Conserved strings in an Ising model with transverse fields on some sites on an open chain of six sites

Each site has a spin ½ with Pauli matrices X, Y, Z, and a string is a product of these. Find the lowest eigenvalue E₀, and the next, of
  (a) H = 2Z₁Z₂ + 3Z₂Z₃ + Z₃Z₄ + 2Z₄Z₅ + Z₅Z₆ − 4X₃ − 3X₆
  (b) H = Z₁Z₂ + Z₂Z₃ + 4Z₃Z₄ + Z₄Z₅ + Z₅Z₆ − 2X₁ − X₆
  (c) H = −2Z₁Z₂ − 2Z₂Z₃ − 2Z₃Z₄ − 2Z₄Z₅ − 2Z₅Z₆ − 3X₂ − 3X₅

Lower bounds are rounded down. Percentages come from the rounded numbers as printed.

(a) A sum Σ aP of mutually anticommuting strings squares to Σ a², so it is at least −√(Σ a²). Splitting the terms into such groups,
  −4X₃ + 3Z₂Z₃ ≥ −√(16 + 9) = −5
  −3X₆ + Z₅Z₆ ≥ −√(9 + 1) = −√10
  2Z₁Z₂ + Z₃Z₄ + 2Z₄Z₅ ≥ −5 (term by term)
and E₀ ≥ −10 − √10 ≥ −13.1623.

The independent strings q₁ = Z₁Z₂, q₂ = Z₂Z₄ and q₃ = Z₄Z₅ commute with each other and with every term, so each can be set to ±1. Since Z₃Z₄ = q₂·Z₂Z₃, Z₁Z₂ = q₁, Z₄Z₅ = q₃,
  H = 2q₁ + 2q₃ + (3 + q₂)Z₂Z₃ − 4X₃ + Z₅Z₆ − 3X₆.
Here Z₂Z₃ and X₃ anticommute, and Z₅Z₆ and X₆ anticommute, while the two groups commute. In a sector both groups and their product are traceless, so each gives a square root with either sign.

Each row is a sector. Its lowest level is the constant, if any, minus the length of each vector of coefficients.
q₁ q₂ q₃ | constant | coefficients of Z₂Z₃, X₃ | coefficients of Z₅Z₆, X₆ | lowest level
+ + + | 4 | (4, −4) | (1, −3) | 4 − 4√2 − √10 ≈ −4.819
+ + − | 0 | (4, −4) | (1, −3) | −4√2 − √10 ≈ −8.819
+ − + | 4 | (2, −4) | (1, −3) | 4 − 2√5 − √10 ≈ −3.634
+ − − | 0 | (2, −4) | (1, −3) | −2√5 − √10 ≈ −7.634
− + + | 0 | (4, −4) | (1, −3) | −4√2 − √10 ≈ −8.819
− + − | −4 | (4, −4) | (1, −3) | −4 − 4√2 − √10 ≈ −12.819
− − + | 0 | (2, −4) | (1, −3) | −2√5 − √10 ≈ −7.634
− − − | −4 | (2, −4) | (1, −3) | −4 − 2√5 − √10 ≈ −11.634

Each choice of the q's and of the roots' signs holds two states. So E₀ = −4 − 4√2 − √10 ≈ −12.8191, with two states. The next level is −4 − 2√5 − √10, and the gap is 4√2 − 2√5 ≈ 1.1847. The first bound was 2.7% too low.

(b) Grouping the terms,
  −2X₁ + Z₁Z₂ ≥ −√(4 + 1) = −√5
  −X₆ + Z₅Z₆ ≥ −√(1 + 1) = −√2
  Z₂Z₃ + 4Z₃Z₄ + Z₄Z₅ ≥ −6 (term by term)
and E₀ ≥ −6 − √2 − √5 ≥ −9.6503.

The independent strings q₁ = Z₂Z₃, q₂ = Z₃Z₄ and q₃ = Z₄Z₅ commute with each other and with every term, so each can be set to ±1. Since Z₂Z₃ = q₁, Z₃Z₄ = q₂, Z₄Z₅ = q₃,
  H = q₁ + 4q₂ + q₃ + Z₁Z₂ − 2X₁ + Z₅Z₆ − X₆.
Here Z₁Z₂ and X₁ anticommute, and Z₅Z₆ and X₆ anticommute, while the two groups commute. In a sector both groups and their product are traceless, so each gives a square root with either sign.

q₁ q₂ q₃ | constant | coefficients of Z₁Z₂, X₁ | coefficients of Z₅Z₆, X₆ | lowest level
+ + + | 6 | (1, −2) | (1, −1) | 6 − √2 − √5 ≈ 2.350
+ + − | 4 | (1, −2) | (1, −1) | 4 − √2 − √5 ≈ 0.350
+ − + | −2 | (1, −2) | (1, −1) | −2 − √2 − √5 ≈ −5.650
+ − − | −4 | (1, −2) | (1, −1) | −4 − √2 − √5 ≈ −7.650
− + + | 4 | (1, −2) | (1, −1) | 4 − √2 − √5 ≈ 0.350
− + − | 2 | (1, −2) | (1, −1) | 2 − √2 − √5 ≈ −1.650
− − + | −4 | (1, −2) | (1, −1) | −4 − √2 − √5 ≈ −7.650
− − − | −6 | (1, −2) | (1, −1) | −6 − √2 − √5 ≈ −9.650

Each choice of the q's and of the roots' signs holds two states. So E₀ = −6 − √2 − √5 ≈ −9.6503, with two states. The next level is −4 − √2 − √5, and the gap is 2. The first bound was already exact.

(c) Grouping the terms,
  −3X₂ − 2Z₁Z₂ ≥ −√(9 + 4) = −√13
  −3X₅ − 2Z₄Z₅ ≥ −√(9 + 4) = −√13
  −2Z₂Z₃ − 2Z₃Z₄ − 2Z₅Z₆ ≥ −6 (term by term)
and E₀ ≥ −6 − 2√13 ≥ −13.2112.

The independent strings q₁ = Z₁Z₃, q₂ = Z₃Z₄ and q₃ = Z₄Z₆ commute with each other and with every term, so each can be set to ±1. Since Z₂Z₃ = q₁·Z₁Z₂, Z₅Z₆ = q₃·Z₄Z₅, Z₃Z₄ = q₂,
  H = −2q₂ + (−2 − 2q₁)Z₁Z₂ − 3X₂ + (−2 − 2q₃)Z₄Z₅ − 3X₅.
Here Z₁Z₂ and X₂ anticommute, and Z₄Z₅ and X₅ anticommute, while the two groups commute. In a sector both groups and their product are traceless, so each gives a square root with either sign.

q₁ q₂ q₃ | constant | coefficients of Z₁Z₂, X₂ | coefficients of Z₄Z₅, X₅ | lowest level
+ + + | −2 | (−4, −3) | (−4, −3) | −12
+ + − | −2 | (−4, −3) | (0, −3) | −10
+ − + | 2 | (−4, −3) | (−4, −3) | −8
+ − − | 2 | (−4, −3) | (0, −3) | −6
− + + | −2 | (0, −3) | (−4, −3) | −10
− + − | −2 | (0, −3) | (0, −3) | −8
− − + | 2 | (0, −3) | (−4, −3) | −6
− − − | 2 | (0, −3) | (0, −3) | −4

Each choice of the q's and of the roots' signs holds two states. So E₀ = −12, with two states. The next level is −10, and the gap is 2. The first bound was 10% too low.